Two particles of charge −1 and one of charge 2 in a parabolic dot, at coupling 0.03

In the 3D continuum and in oscillator units, H = Σ (pᵢ² + rᵢ²)/2 + 0.03Σ qᵢqⱼ/rᵢⱼ, with each pair counted once, q = −1 for two particles and q = 2 for one, and no exchange symmetry imposed. Bound the lowest energy E.

Final and intermediate bounds are rounded outwards (lower ones down, upper ones up). Gaps come from the printed numbers.

1. Hall and Post's identity. Σ pᵢ² = ((Σ pᵢ)² + Σ (pᵢ − pⱼ)²)/3, and the same holds for positions. A pair has r = rᵢⱼ, −i∇ = (pᵢ − pⱼ)/2 and g = (3/2)qᵢqⱼ times the coupling. H is the centre of mass, at 3/2, plus 2/3 of a sum over pairs of h = −∇² + r²/4 + g/r, with g = 0.045 for one −− pair and −0.09 for two +− pairs. Replacing each h by its lowest level bounds E from below. That is an s level, so only s levels count here. At g = 0 the first two are 3/2 and 7/2. In the first, ⟨1/r⟩ = √(2/π), which is between 0.79788 and 0.79789, ⟨r⟩ is twice that, and 1/r has the variance 1 − 2/π < 0.3634.

2. Shared kinetic energy and Bazley. An attraction can take a share t of the kinetic energy, which makes a hydrogen atom at −g²/(4t) and leaves an oscillator scaled by √(1 − t). By Cauchy–Schwarz, a repulsion lifts the lowest level by at least g/⟨r⟩, up to the next s level (Bazley).
g = 0.045: h ≥ 1.5 + min(0.045/(2·0.79789), 2) ≥ 1.5281993
g = −0.09: h ≥ 1.5·√0.95 − 0.09²/(4·0.05) ≥ 1.4215191
So E ≥ 3/2 + (2/3)·1.5281993 + (4/3)·1.4215191 ≥ 4.414158.

3. Temple's inequality. In the ground state at g = 0, h has the mean 3/2 + g√(2/π) and the variance g²(1 − 2/π). If the mean is below the second s level, the lowest is at least mean − variance/(second − mean). A repulsion only raises levels, and for an attraction, Weyl's inequality bounds the second s level by the oscillator's second plus the atom's first.
g = 0.045: the second s level is at least 3.5, and the mean is between 1.5359048 and 1.5359049, so h ≥ 1.5359048 − 0.3634·0.045²/(3.5 − 1.5359049) ≥ 1.5355301.
g = −0.09: the second s level is at least 3.5·√0.966 − 0.09²/(4·0.034) ≥ 3.380, and the mean is between 1.4281903 and 1.4281904, so h ≥ 1.4281903 − 0.3634·0.09²/(3.380 − 1.4281904) ≥ 1.4266821.
So E ≥ 3/2 + (2/3)·1.5355301 + (4/3)·1.4266821 ≥ 4.425929.

4. A squeezed Gaussian. Any state's mean energy bounds E from above. Take the ground state without charges, and multiply the variance of each relative (Jacobi) mode by some u, which makes its energy 0.75(u + 1/u). A pair whose variance is multiplied by s has ⟨1/r⟩ = √(2/π)/√s. A like pair has its group's factor. The variance of a +− pair comes from each particle's offset from its group's centre, with the share (n − 1)/(2n) for a group of n, and the rest from the centres' separation. Take u = 1 for the mode within the negative charges and 0.976 for the motion of one sign against the other. A +− pair's variance is then multiplied by 1/4 + (3/4)·0.976 = 0.982.
The relative oscillators give 0.75·(1 + 1 + 0.976 + 1/0.976) ≤ 3.0004427, and the charges 0.03·√(2/π)·(1 − 4/√0.982) ≤ −0.0726831. So E ≤ 3/2 + 3.0004427 − 0.0726831 ≤ 4.427760.

Result: 4.425929 ≤ E ≤ 4.427760. Relative to the attraction in the free ground state, 2·0.06·√(2/π) ≈ 0.0957, the gaps are 14.2% (shared kinetic energy and Bazley) and 1.9% (Temple). So the charges lower the energy from 9/2.

Second case. H = Σ (pᵢ² + rᵢ²)/2 + 0.08Σ qᵢqⱼ/rᵢⱼ, with each pair counted once, q = −1 for two particles and q = 2 for one, and no exchange symmetry imposed.

1. Hall and Post's identity. H is the centre of mass, at 3/2, plus 2/3 of a sum over pairs of h = −∇² + r²/4 + g/r, with g = 0.12 for one −− pair and −0.24 for two +− pairs.

2. Shared kinetic energy and Bazley.
g = 0.12: h ≥ 1.5 + min(0.12/(2·0.79789), 2) ≥ 1.575198
g = −0.24: h ≥ 1.5·√0.87 − 0.24²/(4·0.13) ≥ 1.288337
So E ≥ 3/2 + (2/3)·1.575198 + (4/3)·1.288337 ≥ 4.26791.

3. Temple's inequality.
g = 0.12: the second s level is at least 3.5, and the mean is between 1.595746 and 1.595747, so h ≥ 1.595746 − 0.3634·0.12²/(3.5 − 1.595747) ≥ 1.592997.
g = −0.24: the second s level is at least 3.5·√0.91 − 0.24²/(4·0.09) ≥ 3.178, and the mean is between 1.308507 and 1.308508, so h ≥ 1.308507 − 0.3634·0.24²/(3.178 − 1.308508) ≥ 1.297310.
So E ≥ 3/2 + (2/3)·1.592997 + (4/3)·1.297310 ≥ 4.29174.

4. A squeezed Gaussian. Take u = 1 for the mode within the negative charges and 0.94 for the motion of one sign against the other. A +− pair's variance is then multiplied by 1/4 + (3/4)·0.94 = 0.955.
The relative oscillators give 0.75·(1 + 1 + 0.94 + 1/0.94) ≤ 3.002873, and the charges 0.08·√(2/π)·(1 − 4/√0.955) ≤ −0.197438. So E ≤ 3/2 + 3.002873 − 0.197438 ≤ 4.30544.

Result: 4.29174 ≤ E ≤ 4.30544. Relative to the attraction in the free ground state, 2·0.16·√(2/π) ≈ 0.255, the gaps are 14.7% (shared kinetic energy and Bazley) and 5.4% (Temple). So the charges lower the energy from 9/2.

Third case. H = Σ (pᵢ² + rᵢ²)/2 + 0.2Σ qᵢqⱼ/rᵢⱼ, with each pair counted once, q = −1 for two particles and q = 2 for one, and no exchange symmetry imposed.

1. Hall and Post's identity. H is the centre of mass, at 3/2, plus 2/3 of a sum over pairs of h = −∇² + r²/4 + g/r, with g = 0.3 for one −− pair and −0.6 for two +− pairs.

2. Shared kinetic energy and Bazley.
g = 0.3: h ≥ 1.5 + min(0.3/(2·0.79789), 2) ≥ 1.68799
g = −0.6: h ≥ 1.5·√0.7 − 0.6²/(4·0.3) ≥ 0.95499
So E ≥ 3/2 + (2/3)·1.68799 + (4/3)·0.95499 ≥ 3.8986.

3. Temple's inequality.
g = 0.3: the second s level is at least 3.5, and the mean is between 1.73936 and 1.73937, so h ≥ 1.73936 − 0.3634·0.3²/(3.5 − 1.73937) ≥ 1.72078.
g = −0.6: the second s level is at least 3.5·√0.8 − 0.6²/(4·0.2) ≥ 2.680, and the mean is between 1.02126 and 1.02127, so h ≥ 1.02126 − 0.3634·0.6²/(2.680 − 1.02127) ≥ 0.94239, and step 2's value stays.
So E ≥ 3/2 + (2/3)·1.72078 + (4/3)·0.95499 ≥ 3.9205.

4. A squeezed Gaussian. Take u = 1 for the mode within the negative charges and 0.85 for the motion of one sign against the other. A +− pair's variance is then multiplied by 1/4 + (3/4)·0.85 = 0.8875.
The relative oscillators give 0.75·(1 + 1 + 0.85 + 1/0.85) ≤ 3.01986, and the charges 0.2·√(2/π)·(1 − 4/√0.8875) ≤ −0.51798. So E ≤ 3/2 + 3.01986 − 0.51798 ≤ 4.0019.

Result: 3.9205 ≤ E ≤ 4.0019. Relative to the attraction in the free ground state, 2·0.4·√(2/π) ≈ 0.638, the gaps are 16.2% (shared kinetic energy and Bazley) and 12.8% (Temple). So the charges lower the energy from 9/2.